The transverse-field Ising model on an elongated triangular cupola, at Γ = 4

With Pauli matrices on 15 sites, H = C − Γ Σ Xᵢ and C = Σ J ZᵢZⱼ over 27 bonds:
J = 2 on 1–7, 2–8, 3–9, 4–10, 5–11, 6–12, 7–12, 8–9, 10–11
J = 1 on 1–2, 1–6, 1–13, 2–3, 2–13, 3–4, 3–14, 4–5, 4–14, 5–6, 5–15, 6–15, 7–8, 9–10, 11–12
J = −1 on 13–14, 13–15, 14–15
Bound the lowest energy E₀.

Bounds are rounded outwards (lower ones down, upper ones up), and the values g(b) are rounded down before they are summed. Errors come from the printed bounds.

C is least, −30, in 4 configurations, such as {2,4,6,7,9,11} down, which frustrates 1–13, 3–14, 5–15. So −30 − 15×4 = −90 ≤ E₀ ≤ −60, the energy with every X = 1. Give each site half of its bonds' energy, of size at most ½Σ|J|. Xᵢ anticommutes with that, so E₀ ≥ −3×√(4² + 2²) − 12×√(4² + 2.5²) ≥ −70.021.

No off-diagonal element is positive, so E₀ ≥ min Hψ/ψ over configurations, for any ψ > 0 (Barta). Take ψ = r^(C/2) with r = 0.89. If flipping site i raises C by 2bᵢ, then Hψ/ψ = Σ g(bᵢ) with g(b) = −b/2 − 4×0.89ᵇ, which is at least −4.734 at b = 5, −4.51 at 4, −4.32 at 3, −4.169 at 2, −4.06 at 1, −4 at 0, −3.995 at −1, −4.05 at −2, −4.175 at −3, −4.376 at −4, −4.664 at −5. The worst configuration at 7 of the 29 values of C:
C | configurations | down spins of the worst | Hψ/ψ
−30 | 4 | {2,4,6,7,9,11} | 9g(5) + 3g(3) + 3g(2) ≥ −68.073
−26 | 12 | {2,4,6,7,9,11,13} | 9g(5) + 3g(3) + 2g(0) + g(−2) ≥ −67.616
−24 | 12 | {1,2,4,6,7,9,11} | 6g(5) + g(4) + 4g(3) + 2g(2) + g(1) + g(−3) ≥ −66.767
−10 | 1458 | {2,6,7,9} | 5g(5) + 2g(3) + 2g(2) + g(1) + g(0) + 2g(−3) + 2g(−5) ≥ −66.386
0 | 3996 | {2,6,7} | 3g(5) + 2g(3) + 2g(2) + g(1) + g(0) + 2g(−3) + 4g(−5) ≥ −66.246
10 | 1530 | {6,7} | 2g(5) + g(3) + g(2) + g(1) + 2g(0) + 2g(−3) + 6g(−5) ≥ −66.351
30 | 8 | {} | 3g(0) + 12g(−5) ≥ −67.968
The other 22 values of C give at least −66.726, so Barta's bound is E₀ ≥ −68.073.

The eigenvector certifies −63.58636 ≤ E₀ ≤ −63.58635. It has mean X ≈ 0.93, and weight ≈ 0.0073 on the 4 minima of C. Optimized Barta and Rayleigh bounds, with sizes counted after symmetry, and errors from that upper end relative to the 3.58635 that it gains below −60:
  log ψ ∝ C (1 parameter): −68.041 (124%) and −63.477 (3.0%)
  a weight per bond (7 parameters): −67.474 (108%) and −63.484 (2.9%)
  + ZᵢZⱼ at distance 2 (14 parameters, 0.5 s): −64.399 (23%) and −63.5784 (0.22%)
  + all ZᵢZⱼ (21 parameters, 0.6 s): −64.009 (12%) and −63.5851 (0.035%)
  + any function of each bᵢ (27 parameters, 0.6 s): −63.796 (5.8%) and −63.5857 (0.018%)
Minimizing ⟨H⟩ subject only to ⟨O†O⟩ ≥ 0 needs no enumeration. It gives −63.777 (5.3%; 66 moments) with O spanned by 1 and single Paulis, −63.777 (5.3%; 180 moments, 0.1 s) with bond ZZ too and −63.5957 (0.26%; 1421 moments, 3 s) with all bond strings.

The two simple lower bounds at other fields, each retuned, with wC shared out among the sites and the rest bounded by C's minimum:
Γ | w | anticommutation ≥ | r | Barta ≥ | E₀ ≤
0.25 | 0.15 | −32.08 | 0.55 | −30.47 | −30.14
1 | 0.65 | −38.32 | 0.7214 | −34.45 | −32.40
3 | 1 | −57.68 | 0.8608 | −55.18 | −50.11
10 | 1 | −154.29 | 0.952 | −153.47 | −151.35